Proving the ground-state spin of a complete bipartite graph of 3 and 5 sites as a site energy varies

The eight sites have one orbital each, and the 15 bonds are 3–4, 1–4, 1–5, 1–6, 1–7, 1–8, 2–4, 2–5, 2–6, 2–7, 2–8, 3–5, 3–6, 3–7 and 3–8. The Hamiltonian is H = −t Σ hᵢⱼ + U Σ nᵢ↑nᵢ↓, where hᵢⱼ = Σσ (c†ᵢσ cⱼσ + h.c.) hops along a bond. Here t = 1 and U = 6, so energies are in units of t.

Let H(λ) be this Hamiltonian with the energy of sites 2 and 3 raised by λ. E(S) is the finite model's lowest energy with six electrons and total spin S. Which spin is lowest at each point of 1 ≤ λ ≤ 2?

Lower bounds are rounded down, intervals where the spin is proved are rounded inwards, and those that contain a crossing outwards. Percentages come from the printed intervals.

Values on a grid prove nothing in between, but each E is a minimum of functions linear in λ, and so is concave. It therefore lies above the chord through any two lower bounds, between their points, and below the straight line ⟨H(λ)⟩ of any one trial state, whose slope is that state's occupation of the shifted sites. The lower bounds below come from verified Cholesky factorizations (the numbers of multiplets are 1176 for S = 0 and 420 for S = 2; 4.0 s in all), and the lines from the lowest state at each point, rounded upwards.

λ | E(0) ≥ | line above E(0) | E(2) ≥ | line above E(2) | other spins ≥
1 | −4.9031 | −5.7615 + 0.8586λ | −4.8476 | −5.487 + 0.6395λ | −4.8746
1.25 | −4.6959 | −5.6946 + 0.7991λ | −4.6933 | −5.4381 + 0.596λ | −4.6545
1.4 | −4.5787 | −5.6473 + 0.7634λ | −4.6058 | −5.4048 + 0.5709λ | −4.5281
2 | −4.1622 | −5.417 + 0.6275λ | −4.2916 | −5.2492 + 0.4789λ | −4.1328

The lines above E(2) from λ = 1.4 and 2 meet at λ ≈ 1.6913, at a height of −4.4392. The nearest rival chord, under E(0), is at −4.3765 there and clears both ends too, so S = 2 on that whole interval. Between λ = 1.25 and 1.4, the chord under E(2) minus the line −5.6946 + 0.7991λ above E(0) goes from 0.002425 to −0.02994, which gives S = 0 from 1.25 up to 1.2612. Between λ = 1.4 and 1.25, the chord under E(0) minus the line −5.4048 + 0.5709λ above E(2) goes from 0.02684 to −0.004725, which gives S = 2 from 1.4 down to 1.273. The points were chosen one at a time, each near the middle of a long stretch that was still open. Using every interval's chords and the lines from its two ends, they decide this much:

point added | proved | share of the range left open
1 and 2 | S = 0 on (1, 1.18); S = 2 on (1.51, 2) | 33%
1.4 | S = 0 on (1, 1.22); S = 2 on (1.29, 2) | 7.0%
1.25 | S = 0 on (1, 1.2612); S = 2 on (1.2652, 2) | 0.40%

The singlet and the quintet cross somewhere in 1.2612 ≤ λ ≤ 1.2652. At λ = 1.25 their lines' slopes are 0.7991 and 0.596, so raising λ favours the quintet.